The mixture A₂B₂ in a one-dimensional trap, with contact forces

Two bosons A of mass 3 and two bosons B of mass 1 move in ℝ, each with p²/2m + ½mx² (ħ = ω = 1). A pair at distance r has V = 0.5δ(r) for AA, V = δ(r) for AB and V = 0.5δ(r) for BB. E is the ground-state energy.

Bounds, including those on the pairs' levels, are rounded outwards (lower ones down, upper ones up). The gap and its percentage come from the printed numbers.

The total mass is 6 + 2 = 8. Post's identity makes H − 1/2 a sum of pair terms ½wp² + ½kr² + V, with k = mm′/8 and w = (m + m′)²/(8mm′). For gδ(r) the lowest level is η√(wk), where 2Γ(¾ − η/2)/Γ(¼ − η/2) = −γ and γ = g/(w³k)^¼.
pair | number | k | w | √(wk) | γ | η | level ≥
AA | 1 | 9/8 | 1/2 | 0.75000 | 0.8165 | 0.84105 | 0.6307
AB | 4 | 3/8 | 2/3 | 0.5000 | 1.732 | 1.0441 | 0.5220
BB | 1 | 1/8 | 1/2 | 0.2500 | 1.414 | 0.9874 | 0.2468
So E ≥ 0.5 + 0.6307 + 4 × 0.5220 + 0.2468 = 3.4655.

The internal kinetic energy of A₂ and B₂ can be reshared, since any normalized mix of pᵢ − P/N, pⱼ − P′/N′ and two species' relative momentum is conjugate to r, with P and P′ their total momenta. A share s from N bosons of total mass M gives like pairs w = 4s/M, and n unlike pairs √w = Σ√(s(N − 1)²/Mn) + √((M + M′)²/8MM′n). A gives 0.65 (was 3/4) to AA and 0.35 (was 1/4) to AB; B gives 0.77 (was 3/4) to AB and 0.23 (was 1/4) to BB (20 ms to optimize).
pair | w, rounded down | √(wk) | γ | η | level ≥
AA | 0.65 × 2/3 ≥ 0.43333 | 0.6982 | 0.9090 | 0.8680 | 0.6060
AB | [√(0.35 × 1/24) + √(0.77 × 1/8) + √(1/6)]² ≥ 0.70434 | 0.5139 | 1.662 | 1.0326 | 0.5306
BB | 0.23 × 2 ≥ 0.46000 | 0.2398 | 1.5055 | 1.0049 | 0.2409
Now E ≥ 0.5 + 0.6060 + 4 × 0.5306 + 0.2409 = 3.4693.

From above take exp(−½Σar²), with a = 0.81 for AA, 0.19 for AB and 0.078 for BB. A pair has ⟨r²⟩ = (1/2)R and ⟨δ⟩ = 1/√(πR), where R is its resistance in a network of conductances a. Modes within A have stiffness 2 × 0.81 + 2 × 0.19 = 2 and within B have stiffness 2 × 0.19 + 2 × 0.078 = 0.536. Energies are rounded up.
pair | R | (1/4)a(1/m + 1/m′) | (1/4)kR | ⟨V⟩ | all such pairs
AA | 2/2 ≈ 1.000 | 0.1350 | 0.2813 | 0.2821 | 0.6984
AB | (1/2)/2 + (1/2)/0.536 + 1/0.7600 ≈ 2.4986 | 0.0634 | 0.2343 | 0.3570 | 2.6188
BB | 2/0.536 ≈ 3.7313 | 0.0390 | 0.1167 | 0.1461 | 0.3018
With the centre of mass, E ≤ 4.1190.

So 3.4693 ≤ E ≤ 4.1190. The gap 0.6497 is 35% of the trial state's Σ|⟨V⟩| = 1.86, and resharing gained little. Gaussians of the unrounded widths overshoot the reshared levels by totals of 0.0657 for AA, 0.5247 for AB and 0.0527 for BB, leaving 0.0066 for the trial state's extra kinetic energy and rounding.

Changing only AB gives:
V for AB | A's share to AB | Post | reshared | upper
−δ(r) | 0.79 | −1.476 | −0.981 | 0.230
0.5δ(r) | 0.26 | 3.088 | 3.089 | 3.367
2δ(r) | 0.48 | 3.821 | 3.851 | 5.419